Bound states of a network with six attractive vertices and two leads

The wires are AB, AC, AD, BE, CF, EG, EJ, GI, GJ, IJ, KL of length 1; GH, IK, KM of length 2. Half-infinite leads start at A and G. A continuous ψ has the energy ∫ψ′² + Σαψ(vertex)², with α = −3 at K and L; α = −2 at C, G, I and J; α = 0 at E, F and H; α = 2 at A, B, D and M. Count the levels λ = −κ² below the continuum, and bound them.

Bounds on λ and κ are rounded outwards (lower ones down, upper ones up), and for the supersolution κ coth κℓ is rounded down and κ/sinh κℓ up. Percentages and factors come from the printed bounds, and are rounded up.

For given vertex values, named after the vertices, the least energy is approached with ψ linear on the wires and nearly constant on the leads:

5A² + 4B² + 3D² + 3E² + F² + 3G²/2 + H²/2 + I²/2 + J² − K² − 2L² + 5M²/2 − 2AB − 2AC − 2AD − 2BE − 2CF − 2EG − 2EJ − GH − 2GI − 2GJ − 2IJ − IK − 2KL − KM
= 3(D − A/3)² + (F − C)² − (C + A)² + (17/3)(A − 3B/17)² + (65/17)(B − 17E/65)² + (1/2)(H − G)² − 2(L + K/2)² + (5/2)(M − K/5)² − (3/5)(K + 5I/6)² + (178/65)(E − 65G/178 − 65J/178)² + (113/178)(G − 178I/113 − 243J/113)² − (893/1356)(I + 4272J/893)² + (11404/893)J².

With four negative squares, there are exactly four negative levels.

Cutting every wire at its midpoint lowers all levels, and forcing ψ = 0 at a vertex's neighbours raises the lowest. Either way, each attractive vertex is left at the centre of a star, whose κ solves one equation.

vertex | cut star | pinned star
C | κ[2 tanh(κ/2)] = 2, κ ≤ 1.544 | unbound: Σ1/ℓ = 2 ≥ 2
G | κ[1 + 3 tanh(κ/2) + tanh(κ)] = 2, κ ≤ 0.743 | unbound: Σ1/ℓ = 7/2 ≥ 2
I | κ[2 tanh(κ/2) + tanh(κ)] = 2, κ ≤ 1.107 | unbound: Σ1/ℓ = 5/2 ≥ 2
J | κ[3 tanh(κ/2)] = 2, κ ≤ 1.223 | unbound: Σ1/ℓ = 3 ≥ 2
K | κ[tanh(κ/2) + 2 tanh(κ)] = 3, κ ≤ 1.305 | κ[coth(κ) + 2 coth(2κ)] = 3, κ ≥ 0.828
L | κ[tanh(κ/2)] = 3, κ ≤ 3.244 | κ[coth(κ)] = 3, κ ≥ 2.98

So −10.6 ≤ λ₁ ≤ −8.88.

For given vertex values, the least energy plus κ²∫ψ² is a quadratic form. Its matrix Q has the diagonal α + κ×(leads) + Σκ coth κℓ and the off-diagonals −κ/sinh κℓ. At κ = 3.01, (κ coth κℓ, κ/sinh κℓ) is (3.024, 0.298) for ℓ = 1; (3.010, 0.015) for ℓ = 2. Rounded down and applied to (1, 1, 1, 1, 1, 1, 1, 1, 1, 1, 1, 20, 1), Q gives

A: 14.082×1 − 0.298×(1 + 1 + 1) = 13.188
B: 8.048×1 − 0.298×(1 + 1) = 7.452
C: 4.048×1 − 0.298×(1 + 1) = 3.452
D: 5.024×1 − 0.298×1 = 4.726
E: 9.072×1 − 0.298×(1 + 1 + 1) = 8.178
F: 3.024×1 − 0.298×1 = 2.726
G: 13.092×1 − 0.298×(1 + 1 + 1) − 0.015×1 = 12.183
H: 3.010×1 − 0.015×1 = 2.995
I: 7.058×1 − 0.298×(1 + 1) − 0.015×1 = 6.447
J: 7.072×1 − 0.298×(1 + 1 + 1) = 6.178
K: 6.044×1 − 0.015×(1 + 1) − 0.298×20 = 0.054
L: 0.024×20 − 0.298×1 = 0.182
M: 5.010×1 − 0.015×1 = 4.995

Such a positive vector with no negative row (a supersolution) makes Q positive semidefinite, so λ₁ ≥ −9.0601. In general Q has one negative pivot for each level below −κ². Take the pivots from A to M.

At κ = 3.001 they are 14.0, 8.03, 4.03, 5.01, 9.04, 2.99, 13.0, 3.00, 7.03, 7.02, 6.02, 0.0010, 5.00, and at 2.999 the negative one is L's −0.0010, so −9.007 ≤ λ₁ ≤ −8.994.
At κ = 1.019 they are 6.99, 4.55, 0.544, 3.20, 3.81, 0.00064, 3.79, 1.03, 1.51, 0.585, 0.319, −3.92, 2.96, and at 1.018 the negative ones are F's −0.0040 and L's −3.8, so −1.0384 ≤ λ₂ ≤ −1.0363.
At κ = 0.91 they are 6.70, 4.41, 0.407, 3.11, 3.61, −0.638, 3.44, 0.932, 1.25, 0.154, −0.401, 0.168, 0.593, and at 0.909 the negative ones are F's −0.65, K's −0.43 and M's −4.9, so −0.8281 ≤ λ₃ ≤ −0.8262.
At κ = 0.6 they are 5.95, 4.09, 0.080, 2.66, 3.12, −11.3, 2.39, 0.654, 0.545, −3.62, −0.413, 0.267, 0.019, and at 0.599 the negative ones are F's −12, J's −3.6, K's −0.42 and M's −0.078, so −0.3600 ≤ λ₄ ≤ −0.3588.

Against those upper bounds, κ² of the deepest cut stars overstates the binding energies by at most 18%, a factor of 2.4, a factor of 2.1 and a factor of 4.2, and the supersolution, with κ set just above the numerical ground state's, overstates the first by at most 0.74%.